Uncertainty principles compared for a three-term power-law potential in three dimensions

(a) A particle in three dimensions has H = −∇² + V with V = 9r⁴ + r²/2 − 6/r (ħ²/2m = 1). E₀ is its lowest energy. Find which inequalities for the kinetic energy T bound E₀, and how well.
(b) E₀ is its lowest energy with angular momentum ℓ = 1. The rest is as in (a).
(c) E₀ is its lowest energy with angular momentum ℓ = 2. The rest is as in (a).

Bounds are rounded outwards (lower ones down, upper ones up). Gaps and percentages come from the rounded numbers as printed.

(a) The ground state has no node, so work among radial states. Here ∇²ψ = ψ″ + 2ψ′/r, with weight r².

The radial field r^q has divergence (q + 2)r^(q − 1), so Cauchy–Schwarz gives 4T⟨r^(2q)⟩ ≥ (q + 2)²⟨r^(q − 1)⟩². The power means ⟨r^k⟩^(1/k) grow with k.

Hardy, q = −1. T ≥ (1/4)⟨1/r²⟩, so H ≥ U = 9r⁴ + r²/2 − 6/r + 1/(4r²), and
  r²(U + 36) = 9r⁶ + r⁴/2 + 36r² − 6r + 1/4 = 36(r − 1/12)² + 9r⁶ + r⁴/2 ≥ 0
gives E₀ ≥ −36.

Coulomb, q = 0. With s = 1/⟨1/r⟩, T ≥ 1/s², while ⟨r⁴⟩ ≥ s⁴, ⟨r²⟩ ≥ s² and ⟨1/r⟩ = 1/s. So ⟨H⟩ ≥ F = 9s⁴ + s²/2 − 6/s + 1/s², and
  s²(F + 9) = 9s⁶ + s⁴/2 + 9s² − 6s + 1 = 9(s − 1/3)² + 9s⁶ + s⁴/2 ≥ 0
gives E₀ ≥ −9.

Heisenberg, q = 1. With s = √⟨r²⟩, T ≥ 9/(4s²). But ⟨1/r⟩ ≥ 1/s points the wrong way for −6/r, so the minimum of 9s⁴ + s²/2 − 6/s + 9/(4s²), about −2.498, is not shown to be a bound. Numerically it lies above E₀.

Sharing T. A share α holds off the attraction, as αT − 6⟨1/r⟩ ≥ −9/α by q = 0, and the rest uses q = 1, with s = √⟨r²⟩ and T ≥ 9/(4s²). The best share is near 0.92. For α = 7/8 the rest is at least F = 9s⁴ + s²/2 + 9/(32s²), and
  s²(F − 7/4) = 9s⁶ + s⁴/2 − 7s²/4 + 9/32 = 9s²(s² − 1/4)² + 5(s² − 37/160)² + 71/5120 ≥ 0
gives E₀ ≥ −72/7 + 7/4 = −239/28 > −8.54.

Upper bound. The mean energy of any trial state is at least E₀. The state ψ = e^(−ar) has ⟨rⁿ⁺¹⟩/⟨rⁿ⟩ = (n + 3)/(2a), and kinetic energy a². So ⟨H⟩ = a² + 405/(2a⁴) + 3/(2a²) − 6a, which has a minimum near a = 3.65, and a = 7/2 gives E₀ ≤ 49/4 + 3240/2401 + 6/49 − 21 = −69899/9604 < −7.27.

A more flexible state does better. Take ψ = (1 + 10r/3)φ with φ = e^(−5r), so that ψ′/φ = −50r/3 − 5/3. Averaging over the normalized φ², ⟨rⁿ⁺¹⟩/⟨rⁿ⟩ = (n + 3)/10, so ⟨1/r⟩ = 5, ⟨r⟩ = 3/10, ⟨r²⟩ = 3/25, ⟨r³⟩ = 3/50, ⟨r⁴⟩ = 9/250, ⟨r⁵⟩ = 63/2500 and ⟨r⁶⟩ = 63/3125. Then
  norm = ⟨100r²/9 + 20r/3 + 1⟩ = 4/3 + 2 + 1 = 13/3
  kinetic = ⟨2500r²/9 + 500r/9 + 25/9⟩ = 100/3 + 50/3 + 25/9 = 475/9
  potential = ⟨100r⁶ + 60r⁵ + 131r⁴/9 + 10r³/3 + r²/2 − 200r/3 − 40 − 6/r⟩ = 252/125 + 189/125 + 131/250 + 1/5 + 3/50 − 20 − 40 − 30 = −10711/125
and E₀ ≤ (475/9 − 10711/125)/(13/3) = −2848/375 < −7.59.

So −8.54 ≤ E₀ ≤ −7.59, a gap of 7.9% of the kinetic energy (12.1). Numerically (uncertified) E₀ ≈ −7.705. On the same scale the lower bounds −36.00, −9.00 and −8.54 miss it by 234%, 11% and 6.9%, and the upper bounds −7.27 and −7.59 by 3.6% and 0.95%.

(b) Writing ψ = rYf(r), with Y a spherical harmonic, makes f a radial function in 5 dimensions, with ∇²f = f″ + 4f′/r and weight r⁴.

The radial field r^q has divergence (q + 4)r^(q − 1), so Cauchy–Schwarz gives 4T⟨r^(2q)⟩ ≥ (q + 4)²⟨r^(q − 1)⟩².

Hardy, q = −1. T ≥ (9/4)⟨1/r²⟩, so H ≥ U = 9r⁴ + r²/2 − 6/r + 9/(4r²), and
  r²(U + 8/3) = 9r⁶ + r⁴/2 + 8r²/3 − 6r + 9/4 = r(r − 1/2)²(9r³ + 9r² + 29r/4 + 5) + (841/144)(r − 18/29)² + r²/72 ≥ 0
gives E₀ ≥ −8/3 > −2.667.

Coulomb, q = 0. With s = 1/⟨1/r⟩, T ≥ 4/s², while ⟨r⁴⟩ ≥ s⁴, ⟨r²⟩ ≥ s² and ⟨1/r⟩ = 1/s. So ⟨H⟩ ≥ F = 9s⁴ + s²/2 − 6/s + 4/s², and
  s²(F − 11/6) = 9s⁶ + s⁴/2 − 11s²/6 − 6s + 4 = (s − 2/3)²(9s⁴ + 12s³ + 25s²/2 + 34s/3 + 317/54) + (50/27)(s − 13/15)² ≥ 0
gives E₀ ≥ 11/6 > 1.833.

Heisenberg, q = 1. With s = √⟨r²⟩, T ≥ 25/(4s²). But ⟨1/r⟩ ≥ 1/s points the wrong way for −6/r, so the minimum of 9s⁴ + s²/2 − 6/s + 25/(4s²), about 6.209, is not shown to be a bound. Numerically it lies above E₀.

Sharing T. A share α holds off the attraction, as αT − 6⟨1/r⟩ ≥ −9/(4α) by q = 0, and the rest uses q = 1, with s = √⟨r²⟩ and T ≥ 25/(4s²). The best share is near 0.45. For α = 1/2 the rest is at least F = 9s⁴ + s²/2 + 25/(8s²), and
  s²(F − 69/8) = 9s⁶ + s⁴/2 − 69s²/8 + 25/8 = 9s²(s² − 1/2)² + (19/2)(s² − 87/152)² + 31/2432 ≥ 0
gives E₀ ≥ −9/2 + 69/8 = 33/8 = 4.125.

Upper bound. The state f = e^(−a²r²/2) has ⟨rⁿ⁺²⟩/⟨rⁿ⟩ = (n + 5)/(2a²) and ⟨r⟩ = 8/(3√π·a), and kinetic energy 5a²/2. So ⟨H⟩ = 5a²/2 + 315/(4a⁴) + 5/(4a²) − 8a/√π, which has a minimum near a = 2.19, and a = 11/5 gives E₀ ≤ 121/10 + 196875/58564 + 125/484 − 88/(5√π) < 5.791.

So 4.125 ≤ E₀ ≤ 5.791, a gap of 14% of the kinetic energy (12.1). Numerically (uncertified) E₀ ≈ 5.7345. On the same scale the lower bounds −2.667, 1.833 and 4.125 miss it by 69%, 32% and 13%, and the upper by 0.47%.

(c) Writing ψ = r²Yf(r), with Y a spherical harmonic, makes f a radial function in 7 dimensions, with ∇²f = f″ + 6f′/r and weight r⁶.

The radial field r^q has divergence (q + 6)r^(q − 1), so Cauchy–Schwarz gives 4T⟨r^(2q)⟩ ≥ (q + 6)²⟨r^(q − 1)⟩².

Hardy, q = −1. T ≥ (25/4)⟨1/r²⟩, so H ≥ U = 9r⁴ + r²/2 − 6/r + 25/(4r²), and
  r²(U − 6) = 9r⁶ + r⁴/2 − 6r² − 6r + 25/4 = r(r − 3/4)²(9r³ + 27r²/2 + 251r/16 + 255/16) + (2325/256)(r − 1277/1550)² + 67813/793600 ≥ 0
gives E₀ ≥ 6.

Coulomb, q = 0. With s = 1/⟨1/r⟩, T ≥ 9/s², while ⟨r⁴⟩ ≥ s⁴, ⟨r²⟩ ≥ s² and ⟨1/r⟩ = 1/s. So ⟨H⟩ ≥ F = 9s⁴ + s²/2 − 6/s + 9/s², and
  s²(F − 167/16) = 9s⁶ + s⁴/2 − 167s²/16 − 6s + 9 = (s − 5/6)²(9s⁴ + 15s³ + 77s²/4 + 65s/3 + 623/324) + (841/81)(s − 299/348)² ≥ 0
gives E₀ ≥ 167/16 > 10.43.

Heisenberg, q = 1. With s = √⟨r²⟩, T ≥ 49/(4s²). But ⟨1/r⟩ ≥ 1/s points the wrong way for −6/r, so the minimum of 9s⁴ + s²/2 − 6/s + 49/(4s²), about 14.76, is not shown to be a bound.

Sharing T. A share α holds off the attraction, as αT − 6⟨1/r⟩ ≥ −1/α by q = 0, and the rest uses q = 1, with s = √⟨r²⟩ and T ≥ 49/(4s²). The best share is near 0.25. For α = 1/4 the rest is at least F = 9s⁴ + s²/2 + 147/(16s²), and
  s²(F − 441/25) = 9s⁶ + s⁴/2 − 441s²/25 + 147/16 = (s² − 4/5)²(9s² + 15/14) + (484/35)(s² − 69/88)² ≥ 0
gives E₀ ≥ −4 + 441/25 = 341/25 = 13.64.

Upper bound. The state f = e^(−a²r²/2) has ⟨rⁿ⁺²⟩/⟨rⁿ⟩ = (n + 7)/(2a²) and ⟨r⟩ = 16/(5√π·a), and kinetic energy 7a²/2. So ⟨H⟩ = 7a²/2 + 567/(4a⁴) + 7/(4a²) − 32a/(5√π), which has a minimum near a = 2.19, and a = 11/5 gives E₀ ≤ 847/50 + 354375/58564 + 175/484 − 352/(25√π) < 15.41.

So 13.64 ≤ E₀ ≤ 15.41, a gap of 11% of the kinetic energy (16.7). Numerically (uncertified) E₀ ≈ 15.367. On the same scale the lower bounds 6.00, 10.43 and 13.64 miss it by 56%, 30% and 10%, and the upper by 0.26%.